Rabi model with a Stark term: bounds on ⟨a†a⟩

A doublet (σz = ±1, σ₊ = σ₋† = |↑⟩⟨↓|) couples to an untruncated oscillator a. In units of a's quantum,
H = a†a + σz − 0.25σz a†a + 0.4(a + a†)(σ₊ + σ₋).
Enclose ⟨a†a⟩ in the lowest of the states that H connects to |0,↓⟩ (no quanta).

Bounds are rounded outwards (lower ones down, upper ones up), and pivots are rounded down. Widths come from the printed numbers.

aσ₊ annihilates |0,↓⟩, and a†σ₊ and a†σ₋ alternately generate |0,↓⟩, |1,↑⟩, |2,↓⟩, |3,↑⟩, |4,↓⟩, …. In this chain d(n) = ⟨n|H|n⟩ and β(n) = ⟨n−1|H|n⟩², counting sites from 0.
|2j,↓⟩: d(2j) = 2j − 1 + 0.25(2j) = 2.5j − 1, β(2j) = 0.16(2j).
|2j+1,↑⟩: d(2j+1) = (2j+1) + 1 − 0.25(2j+1) = 1.5j + 1.75, β(2j+1) = 0.16(2j+1).
Thus d = −1, 1.75, 1.5, 3.25, 4, 4.75, 6.5, 6.25, … and β = 0, 0.16, 0.32, 0.48, 0.64, 0.8, 0.96, 1.12, ….

The lowest state is a trial state for H + εa†a, whose lowest level therefore obeys E(ε) ≤ E(0) + ε⟨a†a⟩. So E(0) is needed from above, and E(±ε) from below. The state ψ = (200, −30, 7, −1) has Σψ² = 40950 and Σdψ² = −40000 + 1575 + 73.5 + 3.25 = −38348.25, and the links subtract 2(6000√0.16 + 210√0.32 + 7√0.48) ≥ 5047.2, so ⟨H⟩ ≤ (−38348.25 − 5047.2)/40950 ≤ −1.0597. Its own value of a†a, (900 + 98 + 3)/40950 ≈ 0.0244, is no bound.

For ε = 0.05, d(2j) = 2.6j − 1 and d(2j+1) = 1.6j + 1.8. For any weight q > 0, a link can lower the energy by at most qψ(n)² + (β/q)ψ(n−1)², by a completed square. So H ≥ diag R, with R(n) = d(n) − q(n) − β(n+1)/q(n+1) and q(0) = 0. The weights q(2j) = 0.64(2j) and q(2j+1) = 0.64(2j+1) give
R(2j) = 2.6j − 1 − 0.64(2j) − 0.25 = 1.32j − 1.25,
R(2j+1) = 1.6j + 1.8 − 0.64(2j+1) − 0.25 = 0.32j + 0.91.
Beyond site 3, R(n) ≥ R(4) = 1.39 ≥ x = −1.0587, so there the pivots of H − x, eliminated inwards by p(n) = d(n) − x − β(n+1)/p(n+1), are at least q(n). From q(4) = 2.56, rounding down:
p(3): 4.4587 − 0.64/2.56 → 4.2087
p(2): 2.6587 − 0.48/4.2087 → 2.5446
p(1): 2.8587 − 0.32/2.5446 → 2.7329
p(0): 0.0587 − 0.16/2.7329 → 0.0001
All are positive, so E(0.05) ≥ −1.0587.

For ε = −0.05, d(2j) = 2.4j − 1 and d(2j+1) = 1.4j + 1.7. The same q gives R(2j) = 1.12j − 1.25 and R(2j+1) = 0.12j + 0.81. Beyond site 3, R(n) ≥ R(4) = 0.99 ≥ x = −1.0611, and from q(4) = 2.56:
p(3): 4.1611 − 0.64/2.56 → 3.9111
p(2): 2.4611 − 0.48/3.9111 → 2.3383
p(1): 2.7611 − 0.32/2.3383 → 2.6242
p(0): 0.0611 − 0.16/2.6242 → 0.0001
So E(−0.05) ≥ −1.0611.

Hence ⟨a†a⟩ ≥ (−1.0587 + 1.0597)/0.05 = 0.02 and ⟨a†a⟩ ≤ (−1.0597 + 1.0611)/0.05 = 0.028. With more digits in the energies, and ⟨a†a⟩ ≈ 0.0242 as the scale:
last site kept | ε | lower | upper | width/⟨a†a⟩
1 | ±0.1 | −0.04 | 0.08 | 5.0
1 | ±0.01 | −0.53 | 0.57 | 45
1 | ±0.001 | −5.5 | 5.5 | 455
3 | ±0.1 | 0.0230 | 0.0256 | 0.11
3 | ±0.01 | 0.0233 | 0.0252 | 0.079
3 | ±0.001 | 0.016 | 0.033 | 0.70
6 | ±0.1 | 0.0231 | 0.0255 | 0.099
6 | ±0.01 | 0.02409 | 0.02434 | 0.010
6 | ±0.001 | 0.024203 | 0.024228 | 0.0010

The curvature −E″(0) ≈ 0.023 adds about 0.023|ε| to the width at small ε, while errors in the energies are divided by |ε|. From the row with last site 6 and ε = ±0.001, 0.024203 ≤ ⟨a†a⟩ ≤ 0.024228.